Casimir bounds for Fe₂Cr₂ as a three-armed star

Sites 1, 2 are Fe³⁺ (s = 5/2); sites 3, 4 are Cr³⁺ (s = 3/2). H = Σ J Sᵢ·Sⱼ over 3 bonds (model values, cm⁻¹):
J = 20 on 1–2
J = 12 on 1–3, 1–4
Bound E₀, the lowest of its 576 energies, by splitting H into solvable pieces.

Bounds are rounded outwards (lower ones down, upper ones up). Gaps, the slack and its shares come from the printed numbers.

If H is a sum of pieces, E₀ is at least the sum of their lowest eigenvalues. S(A) sums the spins on the sites A, so S(A)² = Σ s(s+1) + 2Σ Sᵢ·Sⱼ. Two such spins of sizes a and b, coupled to c (written a ⊗ b → c), have S(A)·S(B) = [c(c+1) − a(a+1) − b(b+1)]/2. Images are under (3 4).

Minimizing each bond, E₀ ≥ −20×(5/2)×(5/2 + 1) − 2×12×(3/2)×(5/2 + 1) = −301. That would need S₁·S(2,3,4) = −8.75 − 2×5.25 = −19.25, below its minimum −16.25.

A star is a site with some of its neighbours. A linear program shares the couplings among stars:
  12 S₁·S(2,3,4) ≥ −12×(5/2)×(11/2 + 1) = −195
  8 S₁·S₂ ≥ −8×(5/2)×(5/2 + 1) = −70
Pairs in several pieces get their full J: 12 + 8 = 20 on 1–2. So E₀ ≥ −195 − 70 = −265.

Any state's mean energy bounds E₀ from above. A collinear state with 2, 3, 4 down satisfies every bond and gives −125 − 2×45 = −215. In a coupled state Sᵢ acts as gᵢS(A) (projection theorem), with g = 1 at first. Joining A to B adds the energy K times the product S(A)·S(B), where K = Σ J gᵢgⱼ over the bonds between them:
  Align S(2,3,4) to 11/2: g = 3/11 for s = 3/2 and 5/11 for s = 5/2.
  S₁ with S(2,3,4), 5/2 ⊗ 11/2 → 3: product (12 − 8.75 − 35.75)/2 = −16.25, K = 20×(5/11) + 2×12×(3/11) = 172/11, energy −2795/11.
So E₀ ≤ −2795/11, with S = 3.

method | certified E₀ | relative gap to −255.74
3 bonds | ≥ −301.00 | 18%
+ 4 stars | ≥ −265.00 | 3.6%
+ mixtures of S(A)², S(B)², S(A)·S(B) (<0.1 s) | ≥ −265.00 | 3.6%
SDP, ⟨O†O⟩ ≥ 0 for O linear in the spins (4 moments, <0.1 s) | ≥ −312.48 | 22%
SDP, O quadratic (17 moments, <0.1 s) | ≥ −255.85 | 0.043%
collinear | ≤ −215.00 | 16%
coupled | ≤ −254.09 | 0.65%
diagonalization (blocks ≤ 15, <0.1 s) | −255.75 to −255.74 | 0

Uncertified ⟨Sᵢ·Sⱼ⟩, averaged over images, in the ground state (coupled state in brackets): −7.75 (−7.39) on 1–2, −4.19 (−4.43) on 1–3. The last split's slack, −255.74 + 265 = 9.26, divides among its pieces by how far their means in that state (from unrounded correlations) exceed their minima:
piece | mean | minimum | share with images
8 S₁·S₂ | −62.03 | −70 | 86%
12 S₁·S(2,3,4) | −193.7 | −195 | 14%

Diagonalization finds S = 3 for the ground state. It puts other total spins, led by 2, above −227.52, so at least 28.22 cm⁻¹ higher.